Choosing moments to bound the energy of a seven-site cluster with eight bonds in the Hubbard model

The seven sites have one orbital each, and the eight bonds are 1–2–3–4–5–6, 1–4, 2–5 and 5–7. The Hamiltonian is H = −t Σ hᵢⱼ + U Σ nᵢ↑nᵢ↓, where hᵢⱼ = Σσ (c†ᵢσ cⱼσ + h.c.) hops along a bond. Here t = 1 and U = 2, so energies are in units of t.

E₀ is the lowest energy of this finite lattice model with seven electrons. Which of 10 families of constraints raise a lower bound on it most cheaply?

Bounds are rounded outwards (lower ones down, upper ones up), and in the table of candidates, shares between 1.5% and 2% are rounded down. Unless stated otherwise, gaps and percentages come from the printed numbers.

The one-electron levels are ±2.613, ±1.082 and 0 (three times), so seven free electrons leave an open shell, with three in the three orbitals at 0, at a total of −7.39. With the interaction, the best determinant found gives E₀ ≤ −4.9348, and a Lanczos vector of spin 1/2 over 1225 determinants gives E₀ ≤ −5.1855. Their difference, 0.2507, serves as the correlation energy.

A ground state chosen with total Sᶻ = ½ makes the matrix ⟨A†B⟩ positive semidefinite for A, B in any list of operators, and has ⟨A†(Σnᵢ − 7)⟩ = ⟨A†(Sᶻ − ½)⟩ = 0, so the least ⟨H⟩ under these conditions is a lower bound. The first list has 1, cᵢσ, nᵢ, nᵢ↑nᵢ↓, cᵢ↑cᵢ↓, the spins Sᵢ and their adjoints. Operators that lead to an impossible sector are set to annihilate the state. Averaging over particle–hole conjugation and the eight permutations of the sites that preserve H leaves 77 unknown moments, and the bound is −7.3911, which up to rounding is no better than dropping the interaction. No state has the optimal moments found. They make site 5 empty, single and double with probabilities p₀ = 0.000, p₁ = 1.000 and p₂ = 0.000, for which Cauchy–Schwarz limits √(⟨h₂₅⟩² + ⟨h₄₅⟩² + ⟨h₅₆⟩² + ⟨h₅₇⟩²) to √(8p₁)(√p₀ + √p₂) = 0.00, yet they have √(0.541² + 0.541² + 1.307² + 1.307²) = 2.00.

At site 2 the equations of motion are
  [c₂↑, H] = −c₁↑ − c₃↑ − c₅↑ + 2n₂↓c₂↑,
  [n₂↓c₂↑, H] = 2n₂↓c₂↑ − (n₂↓c₁↑ − S⁻₂c₁↓ + c†₁↓c₂↑c₂↓) − (n₂↓c₃↑ − S⁻₂c₃↓ + c†₃↓c₂↑c₂↓) − (n₂↓c₅↑ − S⁻₂c₅↓ + c†₅↓c₂↑c₂↓).
They suggest some of these 10 candidates, each taken together with adjoints, spin-rotated images and i ↔ j:
- Hubbard operators: nᵢ↓cᵢ↑ on the 7 sites
- bond hops: c†ᵢσ cⱼσ′ on the 8 bonds
- spin-dressed electrons: Sᶻᵢcⱼ↑ + S⁻ᵢcⱼ↓ on the 8 bonds
- pair-dressed holes: c†ⱼ↓cᵢ↑cᵢ↓ on the 8 bonds
- spin twists: Sᵢ×Sⱼ on the 8 bonds
- distant spin dressings: Sᶻᵢcₖ↑ + S⁻ᵢcₖ↓ on the 9 pairs i, k two bonds apart
- distant pair dressings: c†ₖ↓cᵢ↑cᵢ↓ on the 9 pairs i, k two bonds apart
- three-site operators: the spin-½ parts of c†cc, one factor per site, on the 14 connected triples
- four-site density matrices: ρ ⪰ 0 on the 17 connected sets of four
- stationarity conditions: ⟨[H, A†B]⟩ = 0, true of any eigenstate, for A and B of the form cᵢ↑ or nᵢ↓cᵢ↑

Each round tries every candidate left. The table gives the share of the remaining gap that it closes, and in brackets the moments that it adds. Of those that close at least 2% and a third of the round's largest share, the best per added moment is kept. A row ends when its family is kept, and too large means over 3500 moments. We stop after six rounds. Figures for sets whose bounds aren't printed use unrounded values.

candidate | round 1 | round 2 | round 3 | round 4 | round 5 | round 6
Hubbard operators | 78% (24)
bond hops | 55% (84) | 1% (78) | 0% (68) | 4% (44) | 21% (14)
spin-dressed electrons | 0% (66) | 69% (77) | 66% (121)
pair-dressed holes | 41% (53) | 3% (67) | 9% (115) | 3% (127) | 17% (53) | 26% (53)
spin twists | 0% (34) | 0% (34) | 0% (34) | <0.1% (20) | 0% (20) | 0% (33)
distant spin dressings | 0% (69) | 82% (80)
distant pair dressings | 1.8% (61) | 18% (77) | 8% (101) | 12% (147) | 23% (148) | 21% (148)
three-site operators | 0% (452) | 14% (532) | 13% (667) | 65% (659)
four-site density matrices | too large | too large | too large | too large | too large | too large
stationarity conditions | 0% (27) | <0.1% (20) | 1% (20) | 1% (20) | 7% (5) | 6% (5)

round | added | moments | largest block | seconds for the kept set | E₀ ≥ | gap/correlation energy
1 | Hubbard operators | 101 | 8 | 0.05 | −5.6643 | 191%
2 | distant spin dressings | 181 | 15 | 0.1 | −5.2717 | 34%
3 | spin-dressed electrons | 302 | 21 | 0.2 | −5.2146 | 12%
4 | three-site operators | 961 | 45 | 2.2 | −5.1958 | 4.1%
5 | bond hops | 975 | 45 | 2.3 | −5.1936 | 3.2%
6 | pair-dressed holes | 1028 | 51 | 2.9 | −5.1915 | 2.4%

The distant spin dressings work together with the Hubbard operators: they raise the bound by under 0.001 in round 1, but by 0.3926 in round 2. Once the distant spin dressings are in, the gain from spin-dressed electrons falls from 0.332 to 0.0571. Leaving one family out of the final set multiplies its gap by 19 (Hubbard operators), 4.9 (distant spin dressings), 5.3 (spin-dressed electrons), 4.3 (three-site operators), 1.42 (bond hops) and 1.35 (pair-dressed holes).

Here are some uncertified moments of the optima found, beside the symmetry-averaged trial state's. Spin correlations are left out where the energy needn't fix them yet.

moment | round 1 | round 2 | round 6 | trial state
⟨n₁↑n₁↓⟩ | 0.091 | 0.108 | 0.110 | 0.111
⟨n₂↑n₂↓⟩ | 0.102 | 0.119 | 0.124 | 0.124
⟨n₅↑n₅↓⟩ | 0.178 | 0.164 | 0.185 | 0.186
⟨n₆↑n₆↓⟩ | 0.078 | 0.100 | 0.104 | 0.105
⟨h₁₂⟩ | 0.888 | 0.857 | 0.860 | 0.862
⟨h₂₅⟩ | 0.563 | 0.554 | 0.545 | 0.538
⟨h₅₆⟩ | 1.213 | 1.187 | 1.194 | 1.198
⟨S₁·S₂⟩ | – | – | −0.319 | −0.326
⟨S₂·S₅⟩ | – | – | −0.071 | −0.066
⟨S₅·S₆⟩ | – | – | −0.261 | −0.262

The mean occupations per one-electron orbital, each rounded on its own, are:

level | round 1 | round 2 | round 6 | trial state
−2.613 | 1.985 | 1.956 | 1.958 | 1.958
−1.082 | 1.904 | 1.883 | 1.882 | 1.884
0.000 | 1.000 | 1.000 | 1.000 | 1.000
1.082 | 0.096 | 0.117 | 0.118 | 0.116
2.613 | 0.015 | 0.044 | 0.042 | 0.042

With the multipliers checked in interval arithmetic, the families kept give −5.1915 ≤ E₀ ≤ −5.1855. For other values of U, here is the bracket with the first list and Hubbard operators, and the share of it that one more family closes. Families that would need 1800 moments or more in the original model are left out.

U | −8 | −2 | 1 | 4 | 8 | 16
E₀ ≤ | −27.661 | −11.661 | −6.161 | −3.800 | −2.345 | −1.271
E₀ ≥ | −29.156 | −12.403 | −6.455 | −4.466 | −3.031 | −1.767
bond hops | 5% | 4% | 0% | 1% | 1% | 0.2%
spin-dressed electrons | 14% | 10% | 70% | 68% | 68% | 69%
pair-dressed holes | 21% | 16% | 4% | 4% | 3% | 2%
spin twists | 0% | 0% | 0% | 0% | 0% | 0%
distant spin dressings | 19% | 37% | 87% | 63% | 39% | 20%
distant pair dressings | 24% | 40% | 31% | 8% | 2% | 0.3%
three-site operators | 10% | 24% | 13% | 12% | 7% | 3%
stationarity conditions | 1% | 1% | 0% | 0.3% | 1% | 1%